Density-matrix conditions for an open chain of 8 sites in the Hubbard model

The eight sites have one orbital each, and the seven bonds are 1–2–…–8. The Hamiltonian is H = −t Σ hᵢⱼ + U Σ nᵢ↑nᵢ↓, where hᵢⱼ = Σσ (c†ᵢσ cⱼσ + h.c.) hops along a bond. Here t = 1 and U = 4, so energies are in units of t.

We bound E₀, the lowest energy of this finite lattice model with seven electrons and any spin, by minimizing ⟨H⟩ under conditions that every two-electron density matrix obeys. The dual solutions are verified in interval arithmetic.

Bounds are rounded outwards (lower ones down, upper ones up). Gaps, gains and their percentages come from the printed numbers.

The one-electron levels are ±1.879, ±1.532, ±1 and ±0.347, so seven free electrons leave an open shell, with one in the orbital at −0.347. The best determinant found gives E₀ ≤ −4.133 and a Lanczos vector of spin 1/2 over 3920 determinants gives E₀ ≤ −5.250, a correlation energy of 1.117.

Averaged over spin rotations and the symmetry (1↔8, 2↔7, 3↔6, 4↔5), the one- and two-electron density matrices have 580 distinct entries, which fix ⟨H⟩ and are tied by ⟨Σnᵢ⟩ = 7 and ⟨c†c(Σnᵢ − 7)⟩ = 0. Condition D asks for ⟨A†A⟩ ≥ 0 for every combination A of products cc, which gives blocks of 36 singlet and 28 triplet pairs. Alone, it lets all 21 electron pairs take the ground state of two electrons with the one-body terms divided by 6. That energy is at least −0.5718 for a singlet and −0.5686 for a triplet, so E₀ ≥ 21×(−0.5718) = −12.0078. This puts 5.29 electrons in one orbital.

Q does the same for c†c†, and G for c†c less a constant, with 64 charge and 64 spin operators. T1 and T2 ask for ⟨A†A + AA†⟩ ≥ 0 with A made of ccc or of c†cc, in which three-electron terms cancel; T2 has 512 spin-½ and 224 spin-3/2 operators. Symmetry splits the blocks further.

conditions | largest block | seconds | E₀ ≥ | gap/correlation energy
DQ | 20 | 0.2 | −7.090 | 165%
DG | 32 | 0.4 | −5.819 | 51%
DQG | 32 | 0.7 | −5.692 | 40%
DQG + T1 | 84 | 2.0 | −5.471 | 20%
DQG + T2 terms within a bond | 32 | 0.8 | −5.676 | 38%
DQG + T2 terms on any two sites | 88 | 1.2 | −5.496 | 22%
DQG + T1 + T2 | 256 | 21 | −5.332 | 7.3%
DQG at Sᶻ = ½, without the spin average | 64 | 6.2 | −5.574 | 29%

The optima found violate the missing conditions by these lowest eigenvalues, for A with a unit vector of coefficients over distinct products of spin orbitals.

optimum | Q (singlet, triplet) | G (charge, spin) | T1 (spin ½, 3/2) | T2 (spin ½, 3/2)
D | −2.4, −2.4 | −6.7, −13 | −2.5, −2.5 | −13, −13
DQ | imposed | −0.34, −0.43 | −0.13, −0.075 | −0.49, −0.47
DG | −0.082, −0.0025 | imposed | −0.10, −0.033 | −0.15, −0.050
DQG | imposed | imposed | −0.047, −0.025 | −0.064, −0.040
DQG + T1 | imposed | imposed | imposed | −0.024, −0.024

A most violated T2 operator at the DQG optimum has 3%, 51% and 46% of its weight on one, two and three sites. Of the 0.360 that T1 and T2 gain together, T1 alone brings 61% and T2 within bonds 4%. Taking one block out of DQG lowers its unrounded bound by 0.390 for D's singlets, 0.267 for G's spin block, 0.127 for Q's singlets, 0.071 for G's charge block and 0.020 for D's triplets, and by under 0.001 for Q's triplets. Some of the uncertified optimal moments compare with the symmetry-averaged trial state's as follows.

moment | DQ | DQG | all five | trial state
⟨n₁⟩ | 0.877 | 0.900 | 0.908 | 0.915
⟨n₂⟩ | 0.886 | 0.893 | 0.905 | 0.909
⟨n₃⟩ | 0.864 | 0.847 | 0.843 | 0.838
⟨n₄⟩ | 0.873 | 0.860 | 0.845 | 0.838
⟨n₁↑n₁↓⟩ | 0.021 | 0.036 | 0.047 | 0.050
⟨n₂↑n₂↓⟩ | 0.035 | 0.067 | 0.082 | 0.085
⟨n₃↑n₃↓⟩ | 0.019 | 0.048 | 0.065 | 0.068
⟨n₄↑n₄↓⟩ | 0.026 | 0.056 | 0.071 | 0.075
⟨h₁₂⟩ | 1.359 | 1.168 | 1.185 | 1.210
⟨h₂₃⟩ | 0.963 | 0.970 | 0.955 | 0.932
⟨h₃₄⟩ | 1.081 | 1.017 | 1.056 | 1.067
⟨h₄₅⟩ | 1.081 | 1.035 | 1.061 | 1.066
⟨S₁·S₂⟩ | −0.798 | −0.423 | −0.405 | −0.421
⟨S₂·S₃⟩ | −0.431 | −0.253 | −0.217 | −0.202
⟨S₃·S₄⟩ | −0.526 | −0.257 | −0.244 | −0.240
⟨S₄·S₅⟩ | −0.517 | −0.269 | −0.241 | −0.231
natural occupation 3 | 1.868 | 1.690 | 1.708 | 1.722
natural occupation 4 | 0.868 | 0.879 | 0.920 | 0.959
natural occupation 5 | 0.132 | 0.281 | 0.258 | 0.246

As the electron number N varies, the first three rungs give these lower bounds.

N | best determinant | trial spin | E₀ ≤ | DQ | DG | DQG | last gap/correlation energy
3 | −4.487 | 1/2 | −4.743 | −4.902 | −4.781 | −4.771 | 11%
4 | −5.102 | 0 | −5.634 | −6.086 | −5.704 | −5.692 | 11%
5 | −5.206 | 1/2 | −5.967 | −6.834 | −6.184 | −6.140 | 23%
6 | −4.840 | 0 | −5.930 | −7.293 | −6.279 | −6.181 | 23%
7 | −4.133 | 1/2 | −5.250 | −7.090 | −5.819 | −5.692 | 40%
8 | −3.310 | 0 | −4.235 | −6.113 | −4.525 | −4.484 | 27%
9 | −0.133 | 1/2 | −1.250 | −3.090 | −2.188 | −1.692 | 40%